Eight strictly correlated electrons in a three-dimensional harmonic dot

In continuous three-dimensional space, eight electrons have the angle-averaged density ρ of oscillator orbitals of unit length. By radial nodes and angular momentum, the occupations are 2 in (0, 0) and 6 in (0, 1). Pairs at distance d repel with w = 1/d. V is the least mean repulsion of any plan, a joint distribution of the 8 positions with density ρ.

Bounds on V are rounded outwards (lower ones down, upper ones up), and percentages come from the printed numbers unless stated otherwise. Each ⟨1/r⟩_k is rounded up.

A simple plan puts electron k in the k-th concentric shell of unit charge, in a random direction. By Newton's theorem it sees the inner ones as central charges, so V ≤ Σ(k − 1)⟨1/r⟩_k ≤ 1·1.07 + 2·0.882 + 3·0.769 + 4·0.683 + 5·0.609 + 6·0.537 + 7·0.440 ≤ 17.3.

Upper bounds. The mean number N(r) within r is 1, 2, … at r = 0.825, 1.05, 1.22, 1.38, 1.55, 1.74, 2.01. Cut ρ into 1600 thin shells of equal weight, deal them into 200 equally likely configurations, optimize each one's angles and rotate it at random. Placing electrons at N(r) = t, 1 + t, 2 + t, … for 0 < t < 1 gives V ≤ 14.0174, the zigzag t, 2 − t, 2 + t, 4 − t, 4 + t, … gives 13.9757, and annealing the deal gives 13.9593 (4 s).

Lower bounds. Suppose w ≥ g = u(r) + u(r′) + Σ_{l≤L} K_l(r, r′) P_l(cos θ) at all radii and mutual angles θ, where each kernel K_l is positive semidefinite. Summed over all pairs and self-pairs, its term is a sum of squared multipole moments, which average at least those of ρ (zero for l > 0). So V ≥ 7∫ρu + ½∬ρρK₀ − ½Σ∫ρK_l(r, r). A semidefinite program finds g in 18 radial splines, and interval arithmetic checks it everywhere, lowering it slightly where needed. Gaps to the best plan are relative to its repulsion:
L | unknowns | V ≥ | gap | time | g at r = r′ = 1.4
0 | 171 | 10.5407 | 24% | 4 s | 0.357
1 | 342 | 13.4735 | 3.5% | 8 s | 0.502 + 0.203 cos θ
2 | 513 | 13.8882 | 0.51% | 9 s | 0.545 + 0.269 cos θ + 0.081 P₂
3 | 684 | 13.9391 | 0.14% | 8 s | 0.566 + 0.305 cos θ + 0.123 P₂ + 0.029 P₃
4 | 855 | no gain | 0.14% | 11 s | 0.566 + 0.305 cos θ + 0.123 P₂ + 0.029 P₃
Terms of g under 0.0005 in size are left out.

So 13.9391 ≤ V ≤ 13.9593. What follows is uncertified. In the best plan, multipole fluctuations account for 5% of the unrounded gap (l = 0), 15% (l = 1), 19% (l = 2) and 6% (l = 3). The rest is any other l, w − g on the plan's pairs, and discretization.

The bound's derivative approximates the Kantorovich potential v = δV/δρ; a trap −v would balance the repulsion. The last three columns are averages over the best plan, for an electron at r and for the count within r:
r | N(r) | ρ | v − v(2.5) | r² × outward force | distance to nearest neighbour | count's variance
0.49 | 0.20 | 0.42 | 2.40 | 0.20 | 1.5 | 0.16
0.7 | 0.60 | 0.44 | 2.20 | 0.56 | 1.4 | 0.24
0.91 | 1.34 | 0.42 | 1.94 | 1.09 | 1.5 | 0.22
1.1 | 2.29 | 0.37 | 1.68 | 1.65 | 1.5 | 1.39
1.2 | 2.87 | 0.33 | 1.54 | 1.98 | 1.5 | 2.04
1.3 | 3.48 | 0.29 | 1.40 | 2.42 | 1.5 | 1.11
1.4 | 4.09 | 0.25 | 1.26 | 2.77 | 1.5 | 0.48
1.6 | 5.27 | 0.17 | 0.984 | 3.42 | 1.6 | 1.63
1.7 | 5.79 | 0.14 | 0.854 | 3.73 | 1.6 | 1.31
1.9 | 6.64 | 0.080 | 0.608 | 4.26 | 1.7 | 0.43
2.2 | 7.45 | 0.030 | 0.281 | 4.90 | 1.8 | 0.28
2.5 | 7.82 | 0.0094 | 0 | 5.39 | 2.0 | 0.15

How closely the rounded series for g follow w at r = r′ = 1.4:
θ | w | L = 1 | L = 2 | L = 4
15° | 2.736 | 0.698 | 0.878 | 0.995
30° | 1.380 | 0.678 | 0.829 | 0.916
45° | 0.933 | 0.646 | 0.755 | 0.807
60° | 0.714 | 0.604 | 0.669 | 0.690
75° | 0.587 | 0.555 | 0.582 | 0.586
90° | 0.505 | 0.502 | 0.505 | 0.505
105° | 0.450 | 0.449 | 0.443 | 0.448
120° | 0.412 | 0.401 | 0.400 | 0.411
150° | 0.370 | 0.326 | 0.363 | 0.369
180° | 0.357 | 0.299 | 0.357 | 0.355

Each program's dual is a relaxed pair distribution. In any plan 8 + 2⟨Σ_{i<j} P_l(cos θ)⟩ is a mean square, but these distributions need to keep it nonnegative only for l ≤ L:
l | L = 1 | L = 2 | L = 4 | plan
1 | 0.2 | 0.2 | 0.3 | 0.2
2 | −16 | 0.5 | 0.7 | 0.6
3 | 18 | −10 | 0.7 | 0.7
4 | 22 | 32 | 18 | 18
5 | −1.9 | 1.2 | 10 | 5
6 | 0.4 | 12 | 11 | 14

Some of the plan's configurations, as radii and angles from the outermost, with their repulsion before rounding:
1.9 at 0°, 1.6 at 106°, 1.5 at 92°, 1.5 at 92°, 1.3 at 88°, 1.3 at 89°, 1.2 at 173°, 0.40 at 29°: repulsion 14.3
2.4 at 0°, 1.4 at 93°, 1.4 at 92°, 1.4 at 93°, 1.4 at 94°, 1.3 at 97°, 1.2 at 179°, 0.56 at 3°: repulsion 14.2
2.6 at 0°, 1.9 at 124°, 1.7 at 113°, 1.6 at 109°, 1.2 at 70°, 1.1 at 65°, 0.92 at 52°, 0.66 at 178°: repulsion 13.7
2.3 at 0°, 2.2 at 129°, 1.6 at 109°, 1.6 at 106°, 1.2 at 74°, 1.1 at 71°, 0.78 at 48°, 0.74 at 176°: repulsion 13.8
2.1 at 0°, 1.9 at 115°, 1.8 at 113°, 1.7 at 110°, 1.1 at 70°, 0.99 at 67°, 0.93 at 64°, 0.80 at 179°: repulsion 13.9